(s + d)⊗h pseudo-Jahn–Teller model with anharmonicity: second level of a sector

A level |s⟩ (σz = −1) and five degenerate levels |i⟩ (σz = +1) are mixed by five degenerate vibrations aᵢ. Their number of quanta, N = Σaᵢ†aᵢ, has no cut-off, and in units of one quantum
H = N + 0.5σz + 0.2N(N − 1) + 0.4Σᵢ(|s⟩⟨i| + |i⟩⟨s|)(aᵢ + aᵢ†).
Enclose the second-lowest eigenvalue E among the states that H connects to |s⟩ with no quanta.

Bounds are rounded outwards (lower ones down, upper ones up). Gaps come from the printed numbers.

Rotations and reflections leave one state for each N: (Σaᵢ†²)ʲ on the starting state for N = 2j, and Σaᵢ†|i⟩⟨s| on that for N = 2j+1. Raising an |s⟩ state gives Σaᵢaᵢ† = N + 5 as the squared norm, and lowering it gives N. In this chain d(n) = ⟨n|H|n⟩ and β(n) = ⟨n−1|H|n⟩², counting sites from 0.
d(2j) = 2j − 0.5 + 0.2(2j)(2j−1) = 0.8j² + 1.6j − 0.5, β(2j) = 0.16(2j).
d(2j+1) = (2j+1) + 0.5 + 0.2(2j+1)(2j) = 0.8j² + 2.4j + 1.5, β(2j+1) = 0.16(2j+5).
Thus d = −0.5, 1.5, 1.9, 4.7, 5.9, 9.5, 11.5, 15.9, … and β = 0, 0.8, 0.32, 1.12, 0.64, 1.44, 0.96, 1.76, ….

For any weight q > 0, a link can lower the energy by at most qψ(n)² + (β/q)ψ(n−1)², by a completed square. So H ≥ diag R, with R(n) = d(n) − q(n) − β(n+1)/q(n+1) and q(0) = 0. For the tail, q(2j) = 2j and q(2j+1) = 0.4(2j+5) give
R(2j) = 0.8j² + 1.6j − 0.5 − 2j − 0.4 = 0.8j² − 0.4j − 0.9,
R(2j+1) = 0.8j² + 2.4j + 1.5 − 0.4(2j+5) − 0.16 = 0.8j² + 1.6j − 0.66.
Beyond site 5, R(n) ≥ R(6) = 5.1 ≥ x = 1.171, so there the pivots of H − x, eliminated inwards by p(n) = d(n) − x − β(n+1)/p(n+1), are at least q(n). From q(6) = 6, rounding down:
p(5): 8.329 − 0.96/6 → 8.169
p(4): 4.729 − 1.44/8.169 → 4.552
p(3): 3.529 − 0.64/4.552 → 3.388
p(2): 0.729 − 1.12/3.388 → 0.398
p(1): 0.329 − 0.32/0.398 → −0.476
p(0): −1.671 + 0.8/0.476 → 0.009
With one negative pivot, Sylvester's law of inertia allows at most one level below x, so E ≥ 1.171.

Cutting the chain after site 5 can only raise each level (Ritz). At x = 1.173, rounding up:
p(5): 8.327 → 8.327
p(4): 4.727 − 1.44/8.327 → 4.555
p(3): 3.527 − 0.64/4.555 → 3.387
p(2): 0.727 − 1.12/3.387 → 0.397
p(1): 0.327 − 0.32/0.397 → −0.479
p(0): −1.673 + 0.8/0.479 → −0.002
Two are negative, so E < 1.173.

Likewise, with more digits and enough sites to converge, for levels 1 to 3:
level | uncoupled | lower | upper
1 | −0.5 | −0.8583 | −0.8582
2 | 1.5 | 1.1723 | 1.1724
3 | 1.9 | 2.2027 | 2.2028
Levels 2 and 3 stay at least 1.03 apart.

Levels 1 to 3 have the mean spacing D ≈ 1.53. Each row is a separate certificate, whose pivots keep more digits than the worked ones.
last site kept | lower (pivots) | upper (chain cut there) | gap/D | time
1 | −0.50 (tail) | 1.85 | 1.5 | 4 ms
2 | 1.12 | 1.36 | 0.16 | 4 ms
3 | 1.1712 | 1.1800 | 0.0058 | 3 ms
4 | 1.17191 | 1.17263 | 4.7e-4 | 3 ms
6 | 1.17233156 | 1.17233171 | 9.8e-8 | 5 ms
7 | 1.1723316613 | 1.1723316618 | 3.3e-10 | 4 ms
(tail): set by the least R further out.

The uncertified eigenvector's largest weights are 57.7% on site 2, 28.4% on site 1 and 8.1% on site 0, with ⟨N⟩ ≈ 1.61 and ⟨σz⟩ ≈ −0.319.